Bound states of a network with six attractive vertices and three leads

The wires are AB, AC, AD, BD, BE, EF, FG, FH, GI, HI of length 1. Half-infinite leads start at C, G and I. A continuous ψ has the energy ∫ψ′² + Σαψ(vertex)², with α = −1 at C, D, E, G, H and I; α = 0 at A, B and F. Count the levels λ = −κ² below the continuum, and bound them.

Bounds on λ and κ are rounded outwards (lower ones down, upper ones up), and for the supersolution κ coth κℓ is rounded down and κ/sinh κℓ up. Percentages and factors come from the printed bounds, and are rounded up.

For given vertex values, named after the vertices, the least energy is approached with ψ linear on the wires and nearly constant on the leads:

3A² + 3B² + D² + E² + 3F² + G² + H² + I² − 2AB − 2AC − 2AD − 2BD − 2BE − 2EF − 2FG − 2FH − 2GI − 2HI
= (D − A − B)² + 2(A − B − C/2)² − (1/2)(C + 2B)² + 2(B − E/2)² + (1/2)(E − 2F)² + (F − G − H)² + (I − G − H)² − (G + 2H)² + 3H².

With two negative squares, there are exactly two negative levels.

Cutting every wire at its midpoint lowers all levels, and forcing ψ = 0 at a vertex's neighbours raises the lowest. Either way, each attractive vertex is left at the centre of a star, whose κ solves one equation.

vertex | cut star | pinned star
C | κ[1 + tanh(κ/2)] = 1, κ ≤ 0.739 | unbound: Σ1/ℓ = 1 ≥ 1
D, E, H | κ[2 tanh(κ/2)] = 1, κ ≤ 1.044 | unbound: Σ1/ℓ = 2 ≥ 1
G, I | κ[1 + 2 tanh(κ/2)] = 1, κ ≤ 0.624 | unbound: Σ1/ℓ = 2 ≥ 1

So λ₁ ≥ −1.09. No pinned star binds, though the network does.

For given vertex values, the least energy plus κ²∫ψ² is a quadratic form. Its matrix Q has the diagonal α + κ×(leads) + Σκ coth κℓ and the off-diagonals −κ/sinh κℓ. At κ = 0.7, (κ coth κℓ, κ/sinh κℓ) is (1.158, 0.923) for ℓ = 1. Rounded down and applied to (47, 54, 51, 71, 85, 67, 66, 101, 77), Q gives

A: 3.474×47 − 0.923×(54 + 51 + 71) = 0.83
B: 3.474×54 − 0.923×(47 + 71 + 85) = 0.227
C: 0.858×51 − 0.923×47 = 0.377
D: 1.316×71 − 0.923×(47 + 54) = 0.213
E: 1.316×85 − 0.923×(54 + 67) = 0.177
F: 3.474×67 − 0.923×(85 + 66 + 101) = 0.162
G: 2.016×66 − 0.923×(67 + 77) = 0.144
H: 1.316×101 − 0.923×(67 + 77) = 0.004
I: 2.016×77 − 0.923×(66 + 101) = 1.091

Such a positive vector with no negative row (a supersolution) makes Q positive semidefinite, so λ₁ ≥ −0.49. In general Q has one negative pivot for each level below −κ². Take the pivots from A to I.

At κ = 0.697 they are 3.47, 3.23, 0.590, 0.454, 0.732, 2.31, 1.64, 0.861, 0.0041, and at 0.696 the negative one is I's −0.0084, so −0.4859 ≤ λ₁ ≤ −0.4844.
At κ = 0.576 they are 3.32, 3.06, 0.391, 0.099, −1.21, 4.06, 1.57, 0.965, 0.014, and at 0.575 the negative ones are E's −1.3 and I's −0.00035, so −0.3318 ≤ λ₂ ≤ −0.3306.

Against those upper bounds, κ² of the deepest cut stars overstates the binding energies by at most a factor of 2.3 and a factor of 3.3, and the supersolution, with κ set just above the numerical ground state's, overstates the first by at most 1.2%.

With R the inverse of the zero-energy form's matrix, changing one α by −1/Rᵥᵥ makes that form singular, and a level passes through zero.

vertex | α | Rᵥᵥ | the count becomes
A | 0 | 0 | 2 for every α
B | 0 | 4/3 | 3 for α < −3/4
C | −1 | 10/3 | 3 for α < −13/10 ≈ −1.30
D | −1 | 7/3 | 3 for α < −10/7 ≈ −1.43
E | −1 | 10/3 | 3 for α < −13/10 ≈ −1.30
F | 0 | 1/3 | 3 for α < −3
G | −1 | 1/3 | 3 for α < −4
H | −1 | 1/3 | 3 for α < −4
I | −1 | 1/3 | 3 for α < −4